The magnetization curve of the spin-1 Heisenberg ladder with staggered dimerization

Each cell n ∈ ℤ has spins aₙ and bₙ of length 1 (ħ = 1), and

H = H₀ − h Sᶻ_total, with H₀ = Σₙ [bₙ·aₙ₊₁ + 2 aₙ·bₙ₊₁ + 1.5 aₙ·bₙ].

Bound M, the ground state's Sᶻ per cell, for h ≥ 0.

Bounds on energies, M and h are rounded outwards (lower ones down, upper ones up). Widths come from the printed bounds.

Let e(h) be the ground-state energy per cell. At h = 6, the translates of

K = 0.25 b₁·a₂ + 0.75 b₂·a₃ + 2 a₁·b₂ + 0.5 a₁·b₁ + a₂·b₂ − 3.75 aᶻ₁ − 1.25 aᶻ₂ − aᶻ₃ − 0.75 bᶻ₁ − 5.25 bᶻ₂

add up to H. The lowest sectors of K begin at −8.816 for total Sᶻ = 1 (45 states), −9.202 for 2 (30), −9.2683 for 3 (15) and −8.867 for 4 (5). So e(6) ≥ −9.269.

Below, L ≤ e comes in the same way from clusters of up to six spins, with the best added operator that cancels between translates. These are separate certificates, which are not printed, and L(6) = −9.072 improves on the bound from K. A matrix-product state with ⟨H₀⟩ ≤ ε and magnetization m (both rounded safely) gives e ≤ U = ε − hm, rounded up. Reversing all spins shows that M ≥ 0 for h > 0. A ground state at h is a trial state at h′, so (h′ − h)M ≤ U(h) − L(h′), and the best h′ on each side gives the last column. A cluster certificate proves M = 2 for h > 9.001.

h | ε | m | U | L | proved M
0 | −5.7263 | 0 | −5.7263 | −6.079 | within ±0.25
0.75 | −5.6891 | 0.084 | −5.7521 | −6.079 | 0 to 0.38
1.5 | −5.5389 | 0.2164 | −5.8635 | −6.091 | 0 to 0.50
2.25 | −5.2659 | 0.3618 | −6.0799 | −6.32 | 0.0006 to 0.65
3 | −4.8659 | 0.514 | −6.4079 | −6.602 | 0.21 to 0.80
3.75 | −4.3341 | 0.6715 | −6.8522 | −7.054 | 0.35 to 0.96
4.5 | −3.666 | 0.8334 | −7.4163 | −7.598 | 0.54 to 1.11
5.25 | −2.8578 | 0.9991 | −8.103 | −8.284 | 0.69 to 1.28
6 | −1.907 | 1.1681 | −8.9156 | −9.072 | 0.87 to 1.42
6.75 | −0.8058 | 1.3408 | −9.8562 | −10.015 | 1.04 to 1.58
7.5 | 0.4649 | 1.5191 | −10.9283 | −11.034 | 1.23 to 1.72
8.25 | 1.9355 | 1.7057 | −12.1365 | −12.25001 | 1.47 to 1.82
9 | 4.50001 | 2 | −13.49999 | −13.50001 | 1.66 to 2
9.75 | 4.5 | 2 | −15 | −15 | 2

The trial magnetization rises at every step of this grid until it saturates.

At h = 4.5, the rows 3 and 6 give (−6.602 + 7.4163)/1.5 ≤ M ≤ (−7.4163 + 9.072)/1.5. That interval depends on the cluster (a run of sites in the order a₁, b₁, a₂, …) as follows. The row a₁…a₃ beats the −9.269 of K on the same cluster, because K has only simple weights and no other added operator.

best of up to three clusters of each length, by the sum of both L | L(3) | L(6) | M(4.5) | width, as a part of saturation | time
a₁…b₂ | −7.277 | −9.455 | 0.09 to 1.36 | 64% | 0.2 s
a₁…a₃ | −6.801 | −9.187 | 0.41 to 1.19 | 39% | 0.5 s
first table (up to 6 spins) | −6.602 | −9.072 | 0.54 to 1.11 | 29% | 2 s

The rounded table can't prove an exactly flat plateau, but it limits how wide one can be. A state of magnetization M has ⟨H₀⟩ ≥ L + hM for every row of the first table. To be a ground state it must lie at or below every trial energy, which is possible only between the fields listed here for chosen values of M.

M | ⟨H₀⟩ ≥ | lowest h | highest h
0 | −6.079 | 0 | (−5.2659 + 6.079)/0.3618 ≤ 2.25
1 | −3.034 | (−3.034 + 4.3341)/(1 − 0.6715) ≥ 3.95 | (−0.8058 + 3.034)/(1.3408 − 1) ≤ 6.54